Order of two Bloch levels at H in a body-centred cubic lattice with space group Im3̄m

A particle in the infinite continuum has H = −∇² + V, with

V = 0.4 C₁ − 0.5 C₂
C₁ = cos(x + y) + cos(x − y) + cyclic
C₂ = cos 2x cos y cos z + cyclic

Lengths are in units of a/2π and energies of (2πħ/a)²/2m, for a cube of side a. Reciprocal vectors G = (h, j, l) have integer entries with h + j + l even, and |G|² = h² + j² + l².

At Bloch vector k = (1, 0, 0), sector A is even under (x, y, z) → (−x, y, z), (−z, y, −x) and (x, −z, −y). Sector B is even under (−x, y, z) and (−x, −y, −z), and odd under (z, y, x). Bound their lowest levels, E_A and E_B, and Δ = E_B − E_A. “+ cyclic” adds the two images, under x → y → z → x, of all the terms before it in its sum.

Bounds are rounded outwards (lower ones down, upper ones up), and each term in a sum's upper bound is rounded up. Percentages and bounds on Δ come from the printed numbers.

Term by term V ≥ −(0.4×6 + 0.5×3) = −3.9, and subdividing the cell proves V ≥ v = −1.31.

Sector A has symmetrized waves of kinetic energy 1, 3, 5, …, of which five are needed.

function | kinetic energy t | mean square
f₁ = cos x + cos y + cos z | 1 | 3/2
f₂ = cos x cos y cos z | 3 | 1/8
f₃ = cos 2x cos y + cos 2x cos z + cyclic | 5 | 3/2
f₄ = cos 2x cos 2y cos z + cyclic | 9 | 3/8
f₅ = cos 3x cos y cos z + cyclic | 11 | 3/8

C₁f₁ = 2 f₁ + 6 f₂ + f₃
C₂f₁ = (3/2) f₂ + (1/2) f₃ + f₄ + (1/2) f₅
Vf₁ = 0.8 f₁ + 1.65 f₂ + 0.15 f₃ − 0.5 f₄ − 0.25 f₅

So f₁ has energy θ = 1 + 0.8 = 1.8, and squared couplings (after normalization) w₂ = 1.65²/12 = 0.226875, w₃ = 0.15² = 0.0225, w₄ = 0.5²/4 = 0.0625 and w₅ = 0.25²/4 = 0.015625. W = V − v is nonnegative with mean 2.11 in f₁, so Cauchy–Schwarz gives W ≥ |Wf₁⟩⟨Wf₁|/⟨f₁, Wf₁⟩ (Aronszajn). This rank-one term lifts the lowest level of −∇² + v from −0.31 to at least E, for any E between that and the next level, 1.69, at which Σ w/(t + v − E) ≤ 2.11²/(E + 0.31) − 2.11. At E = 1.31 the left side is 0.226875/0.38 + 0.0225/2.38 + 0.0625/6.38 + 0.015625/8.38 ≤ 0.598 + 0.010 + 0.010 + 0.002 = 0.620 and the right is at least 0.638, so E_A ≥ 1.31. V averages 0 in f₂, so f₁ + u f₂ has energy (1.8 + 0.275 u + 0.25 u²)/(1 + (1/12) u²), and u = −1.2 gives E_A ≤ 1.64.

Sector B starts at t = 1, 5, 5, …, of which six are needed.

function | t | mean square
g₁ = cos x − cos z | 1 | 1
g₂ = cos 2x cos y − cos y cos 2z | 5 | 1/2
g₃ = cos 2x cos z − cos x cos 2z | 5 | 1/2
g₄ = cos x cos 2y − cos 2y cos z | 5 | 1/2
g₅ = cos 2x cos 2y cos z − cos x cos 2y cos 2z | 9 | 1/4
g₆ = cos 3x cos y cos z − cos x cos y cos 3z | 11 | 1/4

C₁g₁ = −g₁ + g₂ + g₃
C₂g₁ = −(1/2) g₂ − (1/2) g₄ + (1/2) g₅ + (1/2) g₆
Vg₁ = −0.4 g₁ + 0.65 g₂ + 0.4 g₃ + 0.25 g₄ − 0.25 g₅ − 0.25 g₆

Here θ = 1 − 0.4 = 0.6, and w₂ = 0.65²/2 = 0.21125, w₃ = 0.4²/2 = 0.08, w₄ = 0.25²/2 = 0.03125, w₅ = 0.25²/4 = 0.015625 and w₆ = 0.25²/4 = 0.015625. Now W has mean 0.91, and E = 0.5 lies between −0.31 and 3.69. The sum is 0.3225/3.19 + 0.015625/7.19 + 0.015625/9.19 ≤ 0.102 + 0.003 + 0.002 = 0.107, against 0.91²/0.81 − 0.91 ≥ 0.112, so E_B ≥ 0.5. V averages 0 in g₂, so g₁ + u g₂ has energy (0.6 + 0.65 u + 2.5 u²)/(1 + 0.5 u²), and u = −0.15 gives E_B ≤ 0.56.

So far −1.14 ≤ Δ ≤ −0.75, which already puts B lower. Now let P project on a sector's n functions of least kinetic energy, listed above or not. Ritz's upper bound ignores the rest. Schur's lower bound keeps the couplings to them, but lowers V to −1.31 among them. Aronszajn's lowers W = V + 1.31 ≥ 0 to WP(PWP)⁻¹PW, and also bounds the second level, which Temple's inequality needs.

sector | n | Ritz (upper) | Schur | Aronszajn | Temple | (upper − best lower)/splitting | time
A | 1 | 1.80 | 1.25 | 1.31 | 1.07 | 45% | 4 ms
A | 3 | 1.634 | 1.614 | 1.614 | 1.545 | 1.8% | 4 ms
A | 7 | 1.61865 | 1.61842 | 1.61842 | 1.61648 | 0.021% | 3 ms
A | 17 | 1.61844846 | 1.61844830 | 1.61844830 | 1.61844523 | 1.5×10⁻⁵% | 5 ms
B | 1 | 0.600 | 0.495 | 0.505 | 0.485 | 8.7% | 3 ms
B | 4 | 0.5345 | 0.5272 | 0.5276 | 0.5186 | 0.63% | 3 ms
B | 10 | 0.528446 | 0.528365 | 0.528367 | 0.528091 | 0.0072% | 4 ms
B | 22 | 0.52837291 | 0.52837226 | 0.52837227 | 0.52836810 | 5.9×10⁻⁵% | 5 ms

Hence −1.09007619 ≤ Δ ≤ −1.09007539, and B is lower. Among all the levels at this k (uncertified), E_A is band 6 and E_B is shared by bands 1 and 2.

First-order perturbation theory gives Δ = −1.2. Second order gives 1.8 − 0.226875/2 − 0.0225/4 − 0.0625/8 − 0.015625/10 ≈ 1.672 for A, which is provably too high, by about 4.9% of |Δ|. For B it gives 0.6 − 0.3225/4 − 0.015625/8 − 0.015625/10 ≈ 0.516, which is provably too low, by about 1.1% of |Δ|.

Against E_B ≈ 0.52837230 (from a more precise calculation), at n = 10 the Ritz value, 0.52844501, is 0.00007271 too high and the Schur bound, 0.52836556, is 0.00000674 too low. The omitted part of the state has mean kinetic energy 18 and mean potential 0.1 (uncertified), where the bound assumes −1.31. Giving every omitted function the least of their kinetic energies, 17, makes the Schur bound 0.52836080, which multiplies its error by 1.7. Using the floor −3.9 instead makes the Schur bound 0.52835007, which multiplies its error by 3.3.